The vertical singlet–triplet gap of HPO, by partitioning

HPO lies in the yz plane, with z pointing from P to O and H on the +y side. It has P–H = 1.48 Å, P–O = 1.50 Å and ∠HPO = 105°. Ĥ is the Coulomb Hamiltonian of 12 electrons (12 more are frozen) in 9 orbitals: 6a′² 7a′² 8a′² 9a′² 2a″² 10a′² of Hartree–Fock (RHF) in cc-pVDZ, and the 3 virtual combinations closest to the STO-3G space. Its rounded integrals define a finite-basis problem, not the continuum one. Energies are in mEh, with totals counted from E(RHF) = −416.140 Eh. The Fock levels are 6a′ −1333 (77% on O), 7a′ −779 (55% on P), 8a′ −597 (58% on O), 9a′ −540 (69% on O), 2a″ −497 (70% on O), 10a′ −392 (45% on P), 3a″ 122 (70% on P), 11a′ 391 (57% on P) and 12a′ 514 (66% on P). Percentages are uncertified weights of orbitals on atoms and, below, of vectors in excitations i → a of the RHF determinant (only the largest are listed). The active orbitals are then relaxed to minimize the mean energy of the two states below (CASSCF), and keep their names.

Bound G = E(triplet) − E(singlet) between the lowest states of each spin in these orbitals (labels in Cs), from growing sets of perturbatively selected configurations. Bounds are rounded outwards. Widths are taken from the printed bounds; other table entries, intermediate steps and diagnostics use unrounded values.

As an exception, the bounds on G come from the printed bounds on the two energies. The Ritz bound U is rounded up.

Each set starts from the heaviest configuration in its spin's lowest state, as found by an untimed diagonalization. The kept configurations give a Ritz bound U, with residual r. Replacing Ĥ's block among the others by anything smaller gives a lower bound, as a small Schur complement. Two choices are a flat floor q, and a scaled diagonal U + κ(D − U), with D each configuration's mean energy. The best q and κ are found from that whole block, and proved by Cholesky factorizations. For small r, the scaled bound is usually about U − e₂/κ, where e₂ = Σr²/(D − U) is the second-order correction.

The singlet (1316 ¹A′ states) starts from RHF's occupations. Its largest second-order terms are 27.0 (2a″² → 3a″²), 18.3 (9a′ 2a″ → 3a″ 12a′) and 15.1 (2a″ 10a′ → 3a″ 11a′). With a residual norm of 463.19 and q = 139, the flat bound is 73.82 − √(65.18² + 463.19²) ≈ −394.0.
kept | ms | U | ‖r‖ | q | flat bound | e₂ | κ | scaled bound | state that limits κ
1 | 790 | 8.7 | 463 | 139 | −394.0 | 170 | 0.33 | −280.7 | 58% 10a′² → 3a″²
6 | 630 | −34.2 | 374 | 140 | −339.2 | 90.3 | 0.39 | −209.7 | 69% 10a′² → 3a″²
24 | 650 | −72.6 | 272 | 284 | −261.5 | 35.8 | 0.57 | −136.6 | 39% 9a′ 10a′ → 3a″²
88 | 610 | −101.5 | 134 | 490 | −151.5 | 6.79 | 0.66 | −113.3 | 43% 8a′ 9a′ → 3a″²
242 | 700 | −106.1 | 72.6 | 772 | −113.5 | 1.70 | 0.73 | −108.7 | 29% 7a′ 8a′ → 3a″²
592 | 1200 | −107.54 | 28.7 | 857 | −108.51 | 0.234 | 0.79 | −107.86 | 3.2% 6a′ 8a′ 9a′ 10a′ → 3a″² 11a′ 12a′
With 242 kept, the scaled bound is 0.92 under the uncertified −107.779, and the flat one 5.7.

The triplet (1722 ³A″ states) starts from 10a′ → 3a″. Its largest second-order terms are 12.0 (8a′ 9a′ → 3a″ 12a′), 10.9 (8a′ 2a″ → 3a″²) and 10.7 (8a′ 10a′ → 3a″ 11a′). With a residual norm of 431.88 and q = 84, the flat bound is 81.70 − √(2.30² + 431.88²) ≈ −350.2.
kept | ms | U | ‖r‖ | q | flat bound | e₂ | κ | scaled bound | state that limits κ
1 | 2000 | 79.5 | 432 | 84 | −350.2 | 162 | 0.03 | −331.2 | 89% 9a′ → 3a″
8 | 2100 | 37.8 | 344 | 221 | −263.7 | 76.3 | 0.45 | −123.2 | 82% 2a″ 10a′ → 3a″²
29 | 1600 | 18.6 | 300 | 231 | −217.3 | 50.2 | 0.50 | −79.8 | 81% 2a″ 10a′ → 3a″²
105 | 1400 | −12.4 | 180 | 247 | −157.4 | 15.8 | 0.56 | −42.6 | 79% 2a″ 10a′ → 3a″²
305 | 1500 | −25.7 | 82.9 | 580 | −39.6 | 2.43 | 0.74 | −29.3 | 37% 2a″ → 12a′
775 | 2800 | −27.91 | 29.6 | 1265 | −28.63 | 0.263 | 0.80 | −28.26 | 9.4% 2a″ 10a′² → 11a′² 12a′
With 305 kept, the scaled bound is 1.1 under the uncertified −28.172, and the flat one 11. Ignoring the signs outside the kept 305, as Gershgorin's discs do, would cut κ from 0.74 to −0.47.

Factorizations show that no other symmetry of either spin in this space falls below its bound. Row by row, with the better lower bound, G lies in [−339.9, 360.2], [−89.0, 247.5], [−7.2, 155.2], [58.9, 100.9], [76.8, 83.0] and [79.28, 79.95]. The last is [2.157, 2.176] eV, with a width of 0.84% of the uncertified |G| = 79.61 mEh. In this space the singlet is lower, as row 4 is the first to show.

Varying ∠HPO, with new orbitals and about 45% kept:
∠HPO | singlet | energy | triplet | energy | G
105° | ¹A′, 92% RHF's occupations | [−107.86, −107.54] | ³A″, 90% 10a′ → 3a″ | [−28.26, −27.91] | [79.28, 79.95]
110° | ¹A′, 92% RHF's occupations | [−106.72, −106.41] | ³A″, 90% 10a′ → 3a″ | [−29.69, −29.26] | [76.72, 77.46]
130° | ¹A′, 91% RHF's occupations | [−82.67, −82.36] | ³A″, 92% 10a′ → 3a″ | [−27.00, −26.53] | [55.36, 56.14]
150° | ¹A′, 89% RHF's occupations | [−32.55, −32.11] | ³A″, 92% 10a′ → 3a″ | [−10.22, −9.74] | [21.89, 22.81]
170° | ¹A′, 76% RHF's occupations | [37.37, 37.94] | ³A″, 87% 10a′ → 3a″ | [19.03, 19.57] | [−18.91, −17.80]

So G falls at each step from 105° to 170°, and it has opposite signs at 150° and 170°.